A rotor, row by row in Fourier space

(a) A particle on a ring has H = (p − 1/2)² + V on 2π-periodic functions, with p = −i d/dθ and V = −cos θ − cos 3θ. Enclose its lowest energy E₀.
(b) As in (a), with V = −cos θ − 2 cos 3θ.

Bounds are rounded outwards (lower ones down, upper ones up). Gaps and percentages come from the rounded numbers as printed.

(a) On e^(inθ), H has the diagonal dₙ = (n − 1/2)², with −1/2 at distance 1 and −1/2 at distance 3. For weights wₙ > 0, 2|ab| ≤ ta² + b²/t with t = wₘ/wₙ on each link shows that H ≥ E if (dₙ − E)wₙ ≥ Σ|Hₙₘ|wₘ, summed over m ≠ n, in every row. Start from w = 1 and raise the weights to the least integers that work.

For E = −2/3 the weights are 2, 5, 5, 2 at n = −1, …, 2, and by symmetry half the rows suffice:
  n = 1: (11/12)·5 = 55/12 ≥ (1/2)(5 + 2) + (1/2)(1 + 1) = 9/2
  n = 2: (35/12)·2 = 35/6 ≥ (1/2)(5 + 1) + (1/2)(2 + 1) = 9/2
Further out w = 1, the left side is at least 83/12 and the right at most 9/2. So E₀ ≥ −2/3 > −0.667.

For E = −1/2 the weights are 2, 4, 14, 14, 4, 2 at n = −2, …, 3, and by symmetry half the rows suffice:
  n = 1: (3/4)·14 = 21/2 ≥ (1/2)(14 + 4) + (1/2)(2 + 1) = 21/2
  n = 2: (11/4)·4 = 11 ≥ (1/2)(14 + 2) + (1/2)(4 + 1) = 21/2
  n = 3: (27/4)·2 = 27/2 ≥ (1/2)(4 + 1) + (1/2)(14 + 1) = 10
Further out w = 1, the left side is at least 51/4 and the right at most 9. So E₀ ≥ −1/2 = −0.5.

The amplitudes 1, 1, 4, 15, 15, 4, 1, 1 from n = −3 give E₀ ≤ [49/4 + 25/4 + 36 + 225/4 + 225/4 + 36 + 25/4 + 49/4 − (1 + 4 + 60 + 225 + 60 + 4 + 1) − (15 + 15 + 16 + 15 + 15)]/(1 + 1 + 16 + 225 + 225 + 16 + 1 + 1) = −419/972 < −0.431.

So −0.500 ≤ E₀ ≤ −0.431, a gap of 4.5% of the zero-point energy (1.55). Numerically (uncertified) E₀ ≈ −0.4458. On the same scale the lower bounds −0.667 and −0.500 miss it by 14% and 3.5%, and the upper by 0.95%.

(b) On e^(inθ), H has the diagonal dₙ = (n − 1/2)², with −1/2 at distance 1 and −1 at distance 3.

For E = −1 the weights are 2, 4, 4, 2 at n = −1, …, 2, and by symmetry half the rows suffice:
  n = 1: (5/4)·4 = 5 ≥ (1/2)(4 + 2) + (1 + 1) = 5
  n = 2: (13/4)·2 = 13/2 ≥ (1/2)(4 + 1) + (2 + 1) = 11/2
Further out w = 1, the left side is at least 29/4 and the right at most 13/2. So E₀ ≥ −1.

For E = −3/4 the weights are 2, 4, 10, 10, 4, 2 at n = −2, …, 3, and by symmetry half the rows suffice:
  n = 1: 1·10 = 10 ≥ (1/2)(10 + 4) + (2 + 1) = 10
  n = 2: 3·4 = 12 ≥ (1/2)(10 + 2) + (4 + 1) = 11
  n = 3: 7·2 = 14 ≥ (1/2)(4 + 1) + (10 + 1) = 27/2
Further out w = 1, the left side is at least 13 and the right at most 25/2. So E₀ ≥ −3/4 = −0.75.

The amplitudes 1, 2, 3, 10, 10, 3, 2, 1 from n = −3 give E₀ ≤ [49/4 + 25 + 81/4 + 25 + 25 + 81/4 + 25 + 49/4 − (2 + 6 + 30 + 100 + 30 + 6 + 2) − 2(10 + 20 + 9 + 20 + 10)]/(1 + 4 + 9 + 100 + 100 + 9 + 4 + 1) = −149/228 < −0.653.

So −0.750 ≤ E₀ ≤ −0.653, a gap of 4.2% of the zero-point energy (2.33). Numerically (uncertified) E₀ ≈ −0.6670. On the same scale the lower bounds −1.000 and −0.750 miss it by 14% and 3.6%, and the upper by 0.60%.